Slowest relaxation of a stirred mixture of 4 species

N particles react by
A + B ⇌ 2B, k = 1 forward, 3 back
A + C ⇌ B + C, k = 1 forward, 3 back
A + D ⇌ B + D, k = 1 forward, 3 back
A + D ⇌ 2C, k = 1 forward, 1 back
at rates k·nn′/N, or k·n(n − 1)/N for like reactants. Bound the master equation's least nonzero decay rate Δ, over all compositions, as N → ∞.

All bounds are rounded outwards (lower ones down, upper ones up). The percentage width comes from the printed bounds.

Write dp/dt = −Hp/N. Detailed balance holds at A:B:C:D = 3:1:3:3, so H is similar to a sum of positive terms hᵢⱼ, one for each pair of particles. It conserves n(C) + 2n(D). Two particles: H = [[1,−6], [−1,6]] on AB,BB; H = [[1,−3], [−1,3]] on AC,BC; H = [[2,−3,−2], [−1,3,0], [−1,0,2]] on AD,BD,CC; and H = 0 on any other pair. So a pair term has norm 7.

Upper bounds. The fractions obey a′ = −ab − ac − 2ad + 3b² + 3bc + 3bd + c², b′ = ab + ac + ad − 3b² − 3bc − 3bd, c′ = 2ad − 2c², d′ = −ad + c². Near an equilibrium, linear observables are eigenfunctions up to an error of order 1/√N, so each nonzero eigenvalue x of the linearized dynamics is at least Δ. Among the species present, its matrix is minus the Jacobian. For absent species it is instead minus the rate matrix of one such particle in that background, which counts as lost when a reaction leaves two of them. A search for equilibria with low x gave these examples. By composition A:B:C:D,
1:0:0:0 has [[0,0,0,0], [0,1,0,0], [0,0,1,0], [0,0,0,2]], x(x − 1)²(x − 2) = 0, so Δ ≤ 1.
0:0:0:1 has [[2,−3,0,0], [−1,3,0,0], [0,0,0,0], [0,0,0,0]], x²(x² − 5x + 3) = 0, so Δ ≤ (5 − √13)/2 ≤ 0.697225.
3:1:0:0 has [[1,−3,0,0], [−1,3,0,0], [0,0,0,0], [0,0,0,3]]/4, x²(4x − 3)(x − 1) = 0, so Δ ≤ 3/4.
36:12:6:1 has [[20,−57,−12,36], [−19,57,0,0], [−2,0,24,−72], [1,0,−12,36]]/55, x²(3025x² − 7535x + 4617) = 0, so Δ ≤ 1.088.
3:1:3:3 has [[10,−21,−6,3], [−7,21,0,0], [−6,0,12,−6], [3,0,−6,3]]/10, x²(100x² − 460x + 483) = 0, so Δ ≤ (23 − √46)/10 ≤ 1.622.
3:1:6:12 has [[31,−57,−12,3], [−19,57,0,0], [−24,0,24,−6], [12,0,−12,3]]/22, x²(242x² − 1265x + 1368) = 0, so Δ ≤ 1.529.

Lower bounds. H² sums products of pair terms that coincide (≥ 0), share one particle (T) or are disjoint (R ≥ 0). If T + tR ≥ κH for n particles and some fixed t, averaging over the n-subsets of N particles gives T + tR(n − 3)/(N − 3) ≥ κH(N − 2)/(n − 2). For large N the left side is at most H², so Δ ≥ κ/(n − 2). For n = 3, κ is the least generalized eigenvalue away from the zero mode. On the classes of connected states on which H acts:
AAB,ABB,BBB: H = [[2,−6,0], [−2,8,−18], [0,−2,18]], T = [[2,−18,108], [−6,56,−342], [4,−38,234]], κ² − 14κ + 1 = 0, κ = 7 − 4√3
AAC,ABC,BBC: H = [[2,−3,0], [−2,5,−12], [0,−2,12]], T = [[2,−9,36], [−6,32,−138], [4,−23,102]], 2κ² − 19κ + 5 = 0, κ = (19 − √321)/4
AAD,ABD,ACC,BBD,BCC: H = [[4,−3,−2,0,0], [−2,6,0,−12,−2], [−2,0,4,0,−6], [0,−2,0,12,0], [0,−1,−2,0,8]], T = [[8,−15,−8,36,18], [−10,40,6,−144,−20], [−8,9,18,0,−48], [4,−24,0,102,2], [6,−10,−16,6,48]], 12κ⁴ − 210κ³ + 1039κ² − 1234κ + 397 = 0, κ = 0.5455
ACD,BCD,CCC: H = [[3,−6,−6], [−2,6,0], [−1,0,6]], T = [[14,−27,−30], [−9,24,6], [−5,3,24]], 2κ² − 16κ + 31 = 0, κ = (8 − √2)/2
ADD,BDD,CCD: H = [[4,−6,−2], [−2,6,0], [−2,0,2]], T = [[14,−30,−4], [−10,24,2], [−4,6,2]], κ² − 5κ + 3 = 0, κ = (5 − √13)/2
So Δ ≥ 0.0717.
For n = 4, t = 1, κ is the least generalized eigenvalue away from the zero mode. On the worst classes of connected states on which H acts:
AAAB,AABB,ABBB,BBBB: H = [[3,−6,0,0], [−3,10,−18,0], [0,−4,21,−36], [0,0,−3,36]], T + R = [[6,−36,108,0], [−18,120,−432,648], [12,−96,474,−1800], [0,12,−150,1152]], (κ − 14)(κ² − 35κ + 6) = 0, κ = (35 − √1201)/2
AAAC,AABC,ABBC,BBBC: H = [[3,−3,0,0], [−3,7,−12,0], [0,−4,15,−27], [0,0,−3,27]], T + R = [[6,−18,36,0], [−18,72,−198,324], [12,−66,270,−972], [0,12,−108,648]], 2κ³ − 73κ² + 546κ − 288 = 0, κ = 0.5703
AAAD,AABD,AACC,ABBD,ABCC,BBBD,BBCC: H = [[6,−3,−2,0,0,0,0], [−3,9,0,−12,−2,0,0], [−3,0,6,0,−6,0,0], [0,−4,0,16,0,−27,−2], [0,−2,−4,0,11,0,−18], [0,0,0,−3,0,27,0], [0,0,0,−1,−3,0,20]], T + R = [[24,−30,−16,36,18,0,0], [−30,98,12,−228,−32,324,60], [−24,18,44,0,−78,0,108], [12,−76,0,298,12,−990,−64], [18,−32,−52,36,158,0,−468], [0,12,0,−110,0,648,4], [0,10,12,−32,−78,18,360]], κ = 1.161
AADD,ABDD,ACCD,BBDD,BCCD,CCCC: H = [[8,−6,−2,0,0,0], [−4,11,0,−18,−2,0], [−4,0,6,0,−9,−12], [0,−3,0,18,0,0], [0,−2,−3,0,11,0], [0,0,−1,0,0,12]], T + R = [[60,−84,−20,108,30,24], [−56,154,12,−420,−36,0], [−40,36,60,0,−114,−168], [12,−70,0,288,4,0], [20,−36,−38,24,110,24], [4,0,−14,0,6,120]], 51κ⁵ − 2394κ⁴ + 41042κ³ − 315728κ² + 1048888κ − 1094112 = 0, κ = 1.855
ADDD,BDDD,CCDD: H = [[6,−9,−2], [−3,9,0], [−3,0,2]], T + R = [[42,−90,−8], [−30,72,4], [−12,18,4]], κ² − 10κ + 12 = 0, κ = 5 − √13
So Δ ≥ 0.0861.

Lower bounds on Δ as n grows. Knabe's version uses only the n-particle gap ε and the pair term's norm, and the other columns are κ/(n − 2):
n | largest matrix | gap ε of H ≥ | Knabe (ε − 7)/(n − 2) | t = 0 | t = 1 | t = 100 | seconds
3 | 5 | 3.119 | none | 0.0717 | 0.0717 | 0.0717 | 0.05
4 | 7 | 3.863 | none | 0.0717 | 0.0861 | 0.140 | 0.06
5 | 9 | 4.596 | none | 0.0717 | 0.100 | 0.207 | 0.08
7 | 15 | 6 | none | 0.0717 | 0.129 | 0.335 | 0.1
10 | 26 | 7.645 | 0.0806 | 0.0717 | 0.171 | 0.505 | 0.2
15 | 51 | 10.15 | 0.242 | 0.0717 | 0.242 | 0.697224 | 0.3
25 | 126 | 15.74 | 0.38 | 0.0717 | 0.380 | 0.697224 | 1

So 0.697224 ≤ Δ ≤ 0.697225, a width of under 0.001% of the upper bound. A worst state (uncertified) at n = 25, t = 100 has mean composition 2:1:1:96%, against 0:0:0:100% for the best equilibrium above.